Ground state of 13 particles with the Coulomb repulsion 1/r in a 3D harmonic trap

13 identical classical particles move in 3 dimensions, each with the energy U = ρ²/2 at distance ρ from the centre. Each of the 78 pairs adds v = 1/r, with r the straight-line distance. Enclose the lowest energy E₀ over all configurations.

Bounds are rounded outwards (lower ones down, upper ones up). Gaps come from the printed bounds, and shares of the gap are rounded so that they add up.

The tangent in r² at r = 2.36 gives v ≥ 0.63559 − 0.03804r² (rounded outwards). As Σ_pairs r² ≤ 13 Σρ², each particle is left with U − 0.49452ρ² ≥ 0, and E₀ ≥ 49.57.

The best of 600 numerical descents (point group Ih), with its particles grouped by ρ, and with distances and energies from the unrounded positions:
particles | ρ | nearest r | ΣU | Σv within
1 | 0 | 1.721 | 0 | 0
12 | 1.721 | 1.721 | 17.7705 | 28.5683
Pairs between rows add 6.9728. The total, verified and rounded up, gives E₀ ≤ 53.3116.

Let K(x, x′) = Σ_m K_m(ρ, ρ′) P_m(cos γ), with Legendre polynomials of the angle γ at the centre. If each K_m is a positive semidefinite form in a few functions of ρ, then Σ_ij K, with i = j included, is a sum of squares. Subtracting it and sharing the one-body terms among the pairs gives E₀ ≥ 78 min [v − 2K(x, x′) + W(x) + W(x′)] with W = [U − K(x, x)]/12. With functions adapted to the trial configuration above, a semidefinite program picks K at sampled positions, and the minimum is then bounded rigorously on small cells, and far out by the growth of U. Its dual, the relaxed optimum, is a pair distribution that no configuration need have. The table gives its (uncertified) particle count and mean ρ in zones cut midway between the rows above, omitting zones with under 0.01 and merging neighbours whose means nearly coincide. Gaps are relative to 13a|v′(a)| = 7.56, with a = 1.72 the median nearest distance.
functions for m = 0, 1, … | relaxed optimum | lower bound | gap | seconds
3 1 1 | 0.48 at 0.32, 12.52 at 1.6 | 51.48 | 24% | 4.8
4 2 1 1 1 | 13 at 1.61 | 52.869 | 5.9% | 6.1
4 2 2 2 1 1 | 0.37 at 0.13, 12.63 at 1.68 | 53.2762 | 0.47% | 4.2
5 3 3 2 2 1 1 1 | 0.43 at ≈0, 12.57 at 1.68 | 53.2959 | 0.21% | 5.0
6 4 3 3 2 2 2 1 1 0 1 0 1 | 0.64 at ≈0, 12.36 at 1.7 | 53.3006 | 0.15% | 7.6

A harmonic costs nothing on a thin shell where its own sum vanishes. On the trial's largest row, the unrounded angles give Σ_ij P_m(cos γ) = 0, 0, 0, 0, 0, 63.36, 0, 0, 0, 18.97, 0, 49.35 for m = 1 to 12. Of the best kernel's gap of 0.0110 (with shares from unrounded values), 1% is the trial's Σ_ij K. Passing from sampled positions to whole cells loses 10%, and the rest is pairs above the minimum.

The number n of particles with ρ < 0.875 is 1 in the trial and 0.64 in the best kernel's relaxed optimum. Once n is fixed, pairs with two, one or no particles there can have separate minima. For n = 1 a new kernel gives 12 × 0.6904886 + 66 × 0.6821456 ≥ 53.3074. One more kernel is made for n = 0 and one for n = 2 to 13 together (21 s in all), and each n takes the best bound from any kernel, the earlier ones included:
n | E, at least
0 | 53.3043
1 | 53.3074
2 | 53.5108
3 | 53.7266
4 to 13 | 53.9430
Bounds above 53.3116 rule out all but n = 0 and 1 for a ground state. In all, 53.3043 ≤ E₀ ≤ 53.3116, a gap of 0.097% against the tangent's 49%.